Three different atoms in a one-dimensional trap

Atoms A, B and C of masses 6, 3 and 2 move on a continuous line, each in a harmonic trap with ħ = ω = 1. Pairs repel by gδ(x − x′), with g(AB) = 2, g(AC) = 1 and g(BC) = 3. E is the lowest level of even parity of the internal motion, without the centre of mass's ½.

Bounds are rounded outwards (lower ones down, upper ones up). Gaps come from the printed numbers.

In mass-scaled coordinates this is a plane oscillator, where a pair of reduced mass μ makes a δ line of strength γ = g√μ: 2√2 = 2.8284 for AB, 1√(3/2) = 1.2247 for AC and 3√(6/5) = 3.2863 for BC. Each ordering fills a wedge of angle φ, with cos²φ = 2 × (3/2)/6² = 1/12 (73.22°) for BAC, cos²φ = 2 × (6/5)/3² = 4/15 (58.91°) for ABC and cos²φ = (3/2) × (6/5)/2² = 9/20 (47.87°) for ACB. Free levels are 1, 3, 3, 3, 5, 5, 5, 5, …, and hard cores on all three pairs give 1 + 180°/73.22° in BAC, so 1 ≤ E ≤ 3.459.

In the free state with (0, 0) quanta along and across AB, √π V = 2.8284 + 1.2247 + 3.2863 ≈ 7.339, so first order estimates 1 + 7.339/√π = 5.141, beyond even the hard-core value.

Weinstein weakens each line by letting it act on only n Hermite modes. With G their free resolvent, each negative eigenvalue of 1/γ + G(ε) is a level lifted above ε. Take ε = 2.26 and the mode exp(−x²/2), which leaves 1.76 for the motion across. On one line G = Γ(−0.63)/2Γ(−0.13) = 0.22666. Between lines √π G = Σⱼ C(2j, j) 4⁻ʲ cos²ʲφ/(2j + 1 − ε):
AB and AC: −1/1.26 + (1/24)/0.74 + (1/384)/2.74 + (5/27648)/4.74 + 1.32×10⁻⁵/6.74 + …, so the whole series gives G = −0.41544
AB and BC: −1/1.26 + (2/15)/0.74 + (2/75)/2.74 + (4/675)/4.74 + (14/10125)/6.74 + …, so G = −0.33977
AC and BC: −1/1.26 + (9/40)/0.74 + (243/3200)/2.74 + (729/25600)/4.74 + 0.0112/6.74 + …, so G = −0.25581.
On AB, AC and BC, 1/γ + G = [[0.35355 + 0.22666, −0.41544, −0.33977], [−0.41544, 0.81650 + 0.22666, −0.25581], [−0.33977, −0.25581, 0.30429 + 0.22666]], with eigenvalues −0.00080, 0.864 and 1.29. Of one free level under 2.26, none can stay, so E ≥ 2.26. At 2.31, [[0.627, −0.396, −0.315], [−0.396, 1.090, −0.226], [−0.315, −0.226, 0.578]] lifts zero of one, too few.

Rayleigh–Ritz with polynomials in each wedge's polar coordinates gives upper bounds. Gaps are relative to the shift from 1, about 1.66.
n | trial functions | lower | upper | gap | time
1 | 7 | 2.26 | 2.76 | 30% | 60 ms
2 | 19 | 2.624 | 2.661 | 2.2% | 70 ms
4 | 61 | 2.6537 | 2.6593 | 0.34% | 0.096 s
8 | 127 | 2.6579 | 2.6593 | 0.084% | 0.17 s
16 | 271 | 2.65888 | 2.65927 | 0.023% | 0.25 s
32 | 433 | 2.65914 | 2.65927 | 0.0078% | 0.62 s
So 2.65914 ≤ E ≤ 2.65927. Eight modes give 1.991 without AB (whose trial ⟨V⟩ is 0.217), 2.195 without AC (whose trial ⟨V⟩ is 0.268) and 2.086 without BC (whose trial ⟨V⟩ is 0.124).

The same methods enclose the other low levels of this symmetry.
level | free | bounds (lower at n = 8) | all cores hard
second | 3 | [3.587229, 3.587303] | 1 + 180°/58.91° ≈ 4.056 in ABC
third | 3 | [3.915865, 3.915900] | 1 + 180°/47.87° ≈ 4.760 in ACB
fourth | 3 | [4.5292, 4.5335] | 3 + 180°/73.22° ≈ 5.458 in BAC
fifth | 5 | [5.347097, 5.347101] | 1 + 360°/73.22° ≈ 5.917 in BAC
sixth | 5 | [5.54577, 5.54599] | 3 + 180°/58.91° ≈ 6.056 in ABC

Scaling all couplings:
g(AB), g(AC), g(BC) | lower at n = 16 | upper
0.2, 0.1, 0.3 | 1.365527 | 1.365546
1, 0.5, 1.5 | 2.20524 | 2.20557
4, 2, 6 | 3.01766 | 3.01791
20, 10, 30 | 3.370777 | 3.370826